Sturmian bounds for H₅⁴⁺ as a centred square

Nucleus 1 (charge 1) is at (0,0,0); nuclei 2–5 (charge 1) are at height z = 0, 2.5 from the z axis, at azimuths 0°, 90°, 180° and 270°. They are held fixed. An electron in ℝ³, at distances r₁, …, r₅ from them, has H = −½Δ − 1/r₁ − … − 1/r₅ in atomic units. We enclose its ground energy E.

Bounds are rounded outwards (lower ones down, upper ones up), and the ratios Mv/v up for E's lower bound and down for its upper one. Gaps and percentages of −E come from the printed bounds.

The point group D₄h makes the sites within {2–5} equivalent. The table gives the distances Rᵢⱼ, the potential of the other charges Zⱼ, and ⟨H⟩ (rounded up) in each nucleus's own 1s orbital. Distances, overlaps and matrices are shown rounded, but used unrounded.
site | to 1 | to 2 | to 3 | to 4 | to 5 | Σ Zⱼ/Rᵢⱼ | 1s energy
1 | 0 | 2.5 | 2.5 | 2.5 | 2.5 | 1.60 | −2.06
2 | 2.5 | 0 | 3.54 | 5 | 3.54 | 1.17 | −1.65
Site 1 gives E ≤ −2.06, and merging all 5 units of charge gives E ≥ −12.5.

In the inner product of −½Δ + k²/2, k/rᵢ = Σₙ Pᵢₙ/n, where Pᵢₙ projects on the n² Sturmians of shell n about site i (hydrogen orbitals, all with exponent k). So H ≥ −k²/2 exactly when K = Σ ZᵢPᵢₙ/n is at most k (Birman–Schwinger). Past shell N, replacing 1/n by 1/(N+1) raises K and gives a lower bound on E, while replacing it by 0 gives an upper bound. As Σₙ Pᵢₙ = 1, either leaves a finite matrix.

For N = 1, K ≤ 2.5 + ½Σ ZᵢPᵢ₁, and that sum's nonzero eigenvalues are those of Mᵢⱼ = S(Rᵢⱼ)Zⱼ, with the overlap S(R) = (1+kR)e^(−kR). For a positive v, the top one lies between the least and greatest (Mv)ᵢ/vᵢ (Collatz–Wielandt). At k = 3.05, S(2.5) = 0.0042 and the rest are under 0.0005. With v = 1 the greatest ratio is 1.017. So K ≤ 2.5 + 1.017/2 ≤ 3.05, and E ≥ −4.65125.
For the upper bound, K ≥ Σ ZᵢPᵢ₁. At k = 1.35, S(2.5) = 0.150, S(3.54) = 0.049 and S(5) = 0.0091. Here are M, with its columns summed over equivalent sites, and a v:
M | 1 | 2–5 | v | Mv/v
1 | 1 | 0.599 | 5 | 1.359
2 | 0.150 | 1.107 | 3 | 1.356
So K reaches 1.356 ≥ 1.35, and E ≤ −0.91125.

For N = 2, K ≤ 5/3 + Σ Zᵢ(2Pᵢ₁/3 + Pᵢ₂/6). The ground state is positive, hence symmetric, which leaves 5 functions: the 1s, the 2s and the 2p that points away from the centroid, each summed over equivalent sites and divided by the root of their number. With w = kR, overlaps along a bond are e^(−w) times −2w²/3 (1s, 2s), 1+w−2w²/3+w³/3 (2s, 2s), 2w(1+w)/3 (1s, facing 2p), w(1+w−w²)/3 (2s, facing 2p), 1+w−w³/3 (parallel 2pσ) and 1+w+w²/3 (2pπ). At k = 2.4, let G be the Gram matrix, and d be 2.4 − 5/3 divided by 2Zᵢ/3 or Zᵢ/6. Then G ≤ diag(d) proves K ≤ k.
G | 1s on 1 | 2s on 1 | 1s on 2–5 | 2s on 2–5 | 2p on 2–5 | d
1s on 1 | 1.000 | 0.000 | 0.035 | −0.119 | −0.139 | 1.1
2s on 1 | 0.000 | 1.000 | −0.119 | 0.273 | 0.288 | 4.4
1s on 2–5 | 0.035 | −0.119 | 1.004 | −0.020 | −0.016 | 1.1
2s on 2–5 | −0.119 | 0.273 | −0.020 | 1.071 | 0.055 | 4.4
2p on 2–5 | −0.139 | 0.288 | −0.016 | 0.055 | 1.050 | 4.4
diag(d) − G has the positive pivots 0.100, 3.40, 0.0798, 3.10 and 3.03, so E ≥ −2.88.

More shells, with k tuned, give these bounds in interval arithmetic. Only functions invariant under D₄h are needed, as the ground state is positive.
N | functions | tail 5/(N+1) | lower | upper | gap/(−E) | time
1 | 2 | 5/2 | −4.52 | −0.91 | 171% | 10 ms
2 | 5 | 5/3 | −2.81 | −1.28 | 72% | 10 ms
3 | 11 | 5/4 | −2.29 | −1.67 | 29% | 10 ms
4 | 19 | 1 | −2.17 | −1.95 | 10% | 10 ms
6 | 48 | 5/7 | −2.131 | −2.092 | 1.8% | 10 ms
8 | 96 | 5/9 | −2.122 | −2.103 | 0.90% | 20 ms
12 | 271 | 5/13 | −2.1168 | −2.1112 | 0.26% | 80 ms
16 | 584 | 5/17 | −2.1157 | −2.1131 | 0.12% | 0.3 s
20 | 1075 | 5/21 | −2.1153 | −2.1138 | 0.071% | 1.3 s
From N = 12 to 20 the gap falls like N^−2.6. The upper bound passes site 1's −2.06 by N = 6. An uncertified Ritz calculation in 215 Gaussians gives −2.1146.

A cut only misprices the weight beyond it. Here, uncertified, are the N = 20 trial state's weights ⟨Pᵢₙ⟩ in percent, the Gaussians' ⟨1/rᵢ⟩ = −∂E/∂Zᵢ, and the same derivative of the N = 2 lower bound.
site | n=1 | 2 | 3 | 4 | 5 | 6 | n>6 | ⟨1/rᵢ⟩ | at N=2
1 | 58.6 | 29.0 | 8.6 | 1.6 | 1.3 | 0.1 | 0.8 | 0.999 | 1.51
2 | 4.9 | 12.1 | 27.5 | 32.5 | 14.7 | 3.1 | 5.2 | 0.419 | 0.914
So ⟨−½Δ⟩ ≈ −2.115 + 0.999 + 4×0.419 ≈ 0.56. Cutting only some sites from 16 shells to 2 drops the lower bound from −2.116 to −2.760 for {2–5} (30% of −E) and −2.125 for {1} (0.43%).

Taking one nucleus away, with the others fixed, releases its repulsion less the rise in E:
removed | N | new E | repulsion lost | net energy released
1 | 16 | [−1.4130, −1.4095] | 1.6 | [0.8942, 0.8992]
2 | 13 | [−1.7523, −1.7484] | [1.1656, 1.1657] | [0.7987, 0.8042]
Losing nucleus 1 provably releases most among these.